Stretching zero-point energy of NF₂⁻

Consider the 2 bonds of NF₂⁻, leaving out all other motion: 1 and 2 are N–F (1.505 Å, a = 1.94 Å⁻¹). With Δrᵢ a bond's extension and aᵢ its Morse parameter, let xᵢ = aᵢΔrᵢ ∈ ℝ, pᵢ = −i∂/∂xᵢ and yᵢ = 1 − exp(−xᵢ). Wilson's kinetic matrix and B3LYP/def2-TZVPPD force constants, rounded and without couplings under 0.4%, give symmetric matrices g and f. In cm⁻¹, H = p·gp + y·fy, with

p·gp = 7.87(p₁² + p₂²) − 1.6p₁p₂,
y·fy = 16300(y₁² + y₂²) + 10000y₁y₂.

Bound its lowest eigenvalue E. All claims are about this model, not about experiment.

Bounds, including any figure marked "at least" or "at most", are rounded outwards (lower ones down, upper ones up); within lower bounds, ε and d·η/2 are rounded up, and the bonds' energies down. The percentages below come from the printed numbers.

Uncoupled, each bond would be a Morse oscillator with energy √(gᵢᵢfᵢᵢ) − gᵢᵢ/4, in all 2·356.196 = 712.392. Since |2gᵢⱼpᵢpⱼ| ≤ ε(gᵢᵢpᵢ² + gⱼⱼpⱼ²) for ε = |gᵢⱼ|/√(gᵢᵢgⱼⱼ), and likewise for f, paying for the cross terms leaves the shares (0.898, 0.898) of the gᵢᵢ and (0.693, 0.693) of the fᵢᵢ. So E ≥ 2·280.77 = 561.54, and with one quantum in bond 1 the next level is at least 1112.5.

Completing a square with any vector field F(x) gives p·gp ≥ div F − F·g⁻¹F. Take F = N(y − η) for a matrix N with diagonal d, so that div F = Σdᵢ(1 − yᵢ), and put η = f⁻¹d/2. What remains is a quadratic form, and

E ≥ tr N − d·η/2 whenever f − Nᵀg⁻¹N ⪰ 0.

For N = diag(313, 313) that matrix has the pivots 3720, 0.461, and E ≥ 626 − 2.30. The choice N = √(gf) makes the matrix vanish. Its trace is half the sum of the harmonic frequencies 626.0, 776.1, which before their rounding is at least 701.063. It has d = (350.53, 350.53) and η = (0.00823, 0.00823), whose unrounded values give d·η/2 ≤ 2.885. A rounded version that passes the test exactly is N = [350.53, 37.53; 37.53, 350.53], which gives 698.175.

From above, take the product of exp(−bᵢ(1 − mᵢ)xᵢ + bᵢyᵢ), with b = (45.51, 45.51) and means ⟨y⟩ = m = (0.00841, 0.00841). Its energy is 355.15 (kinetic) + 355.15 (variances) + 3.01 (m·fm). Ritz's method multiplies it by polynomials in y. Each distance below is to the best opposite bound, 698.2467 or 698.2535, relative to the anharmonic correction 2.885.

method | bound | distance | time
N diagonal | ≥ 623.70 | 2580% | 10 ms
N full (4 entries) | ≥ 698.178 | 2.6% | 1 ms
degree 0 (1 function) | ≤ 713.4 | 525% | 10 ms
degree 2 (6 functions) | ≤ 698.72 | 16% | 10 ms
degree 4 (15 functions) | ≤ 698.272 | 0.88% | 10 ms
degree 6 (28 functions) | ≤ 698.2535 | 0.24% | 10 ms

Temple's inequality, with the variance 2.760 at degree 6 and the next level's bound 1112.5, gives E ≥ 698.2467. That beats the full N. So 698.2467 ≤ E ≤ 698.2535 for NF₂⁻, and the uncoupled value is too high by at least 14.

Relative to the diagonal, bonds 1 and 2 are coupled by −0.102 in g and 0.307 in f, and their y's have correlation −0.205 in the Ritz state. Ignoring it costs at most 75 from below (N diagonal) and at most 16 from above (a product).

Gaps and ratios use the printed bounds unless stated. Intermediate decimals and uncertified values are each rounded from full precision. The final lower bound is from Temple's inequality. The rounded N that is printed proves less.